Delsarte–Yudin bounds for 14 pure states on ℂP² with the long-range repulsion −r^(3/2)

N = 14 pure states of a system with 3 levels act as classical particles. Unit vectors x and y have the distance r = √(1 − |⟨x,y⟩|²). The energy E sums −r^(3/2) over all 91 pairs, and E₀ is its minimum.

Bounds are rounded outwards (lower ones down, upper ones up). Gaps come from the printed bounds, and shares of the gap are rounded so that they add up.

With t = |⟨x,y⟩|², a pair has f(t) = −(1 − t)^(3/4). The zonal polynomials of ℂP² are P₁ = (3t − 1)/2, P₂ = (10t² − 8t + 1)/3, P₃ = (35t³ − 45t² + 15t − 1)/4, P₄ = (126t⁴ − 224t³ + 126t² − 24t + 1)/5, … By the addition theorem, each structure factor S_k = 1 + (1/7) Σ_pairs P_k(t) is a sum of squares. For h = Σ c_k P_k,
E = 98 c₀ − 7 h(1) + Σ_pairs (f − h) + 7 Σ_(k≥1) c_k S_k,
so E₀ ≥ 98 c₀ − 7 h(1) if h ≤ f and c₁, c₂, … ≥ 0.

Where should h touch f? The uniform moments are ⟨t^j⟩ = 1/3, 1/6, 1/10, … If S₁ to S_m vanished, a particle's 13 partners would have Σ t^j = 14⟨t^j⟩ − 1 = 11/3, 4/3, 2/5, … up to j = m. Rule m, the Gauss or Radau quadrature for these sums, puts w partners at each root t of a polynomial. As f's derivatives are nonnegative, its Hermite interpolant there is an h ≤ f. Each has c_k ≥ 0, and proves E₀ ≥ 7 Σ w f. The last column is the rule's own 1 + Σ w P_(m+1)(t), which no real configuration can make negative. All entries are calculated from the unrounded t and w.
m | polynomial | t (w) | f(t) | lower bound | S_(m+1)
1 | 39t − 11 | 11/39 (13) | −0.7800 | −70.976 | −1.0
2 | t(11t − 4) | 0 (2.92), 4/11 (10.08) | −1.000, −0.7125 | −70.7067 | 0.74
At m = 3, 25t² − 2t − 2 has a root outside (0, 1). Rule 2 has S₄ = 2.3, S₅ = −0.039, S₆ = 1.2, S₇ = 1.1, S₈ = 1.3.

For an explicit h of degree 2, round the nodes to 0, 0.4, 0.4 (doubled where h is tangent). Calculated unrounded and shown to 6 decimals, f's divided differences are
order 0: −1, −0.681732, −0.681732
order 1: 0.795671, 0.852165
order 2: 0.141234
h = −1 + 0.795671t + 0.141234t(t − 0.4)
= −1 + 0.739177t + 0.141234t²
= −0.730069 + 0.56811 P₁ + 0.04237 P₂.
Here f − h = t(t − 0.4)² f⁽³⁾(ξ)/6 ≥ 0, h(1) = −0.119589 and E₀ ≥ −70.710.

Rule 2 violates S₅ ≥ 0. Linear programs go further, with h ≤ f proved in interval arithmetic.
degree | k > 2 held at S_k ≈ 0 | nearest shells t (w) with w ≥ 0.01, uncertified | lower bound | next S_k ≤ −0.002 (k ≤ 14) | seconds
5 | 5 | 0.002 (2.95), 0.364 (10.05) | −70.7063 | – | 0.03

The best of 1000 numerical descents has, numerically, 9 kinds of site, with t from 6×10⁻⁵ to 0.470. Its verified energy gives −70.7063 ≤ E₀ ≤ −70.6863. Random positions average −66.182, so the correlation energy (the amount that the upper bound saves) is 4.504. Relative to the correlation energy, the gap is 6.4% at degree 1, 0.45% at 2 and 0.44% at 5.

Of the remaining gap of 0.0200, Σ (f − h) supplies 53.6% (all shares are uncertified, and from unrounded values). Here the trial's pairs are assigned to the relaxed optimum's nearest shell in t:
r | partners, relaxed | partners, trial | share of gap
0.797 | 10.0 | 9.29 | 43.0%
0.999 | 2.95 | 3.71 | 10.6%
The S_k supply 46.4%. Forbidding P_k at degree 5 adds the last column to the relative gap. A 0 means zero within the solvers' tolerance.
k | c_k | relaxed S_k | trial S_k | share of gap | loss
1 | 0.566 | 0 | 8.8×10⁻⁷ | under 0.1% | 367%
2 | 0.0403 | 0 | 0.0048 | 6.8% | 6.0%
3 | 0 | 0.75 | 1.0 | 0% | 0
4 | 0 | 2.3 | 1.6 | 0% | 0
5 | 0.00150 | 0 | 0.75 | 39.6% | 0.0089%

No slack term can exceed the gap, so a ground state has every r ≥ 0.45 (by interval bounds on the last f − h; the trial's least is 0.728) and S₁ ≤ 0.0200/(7c₁) ≤ 0.0051.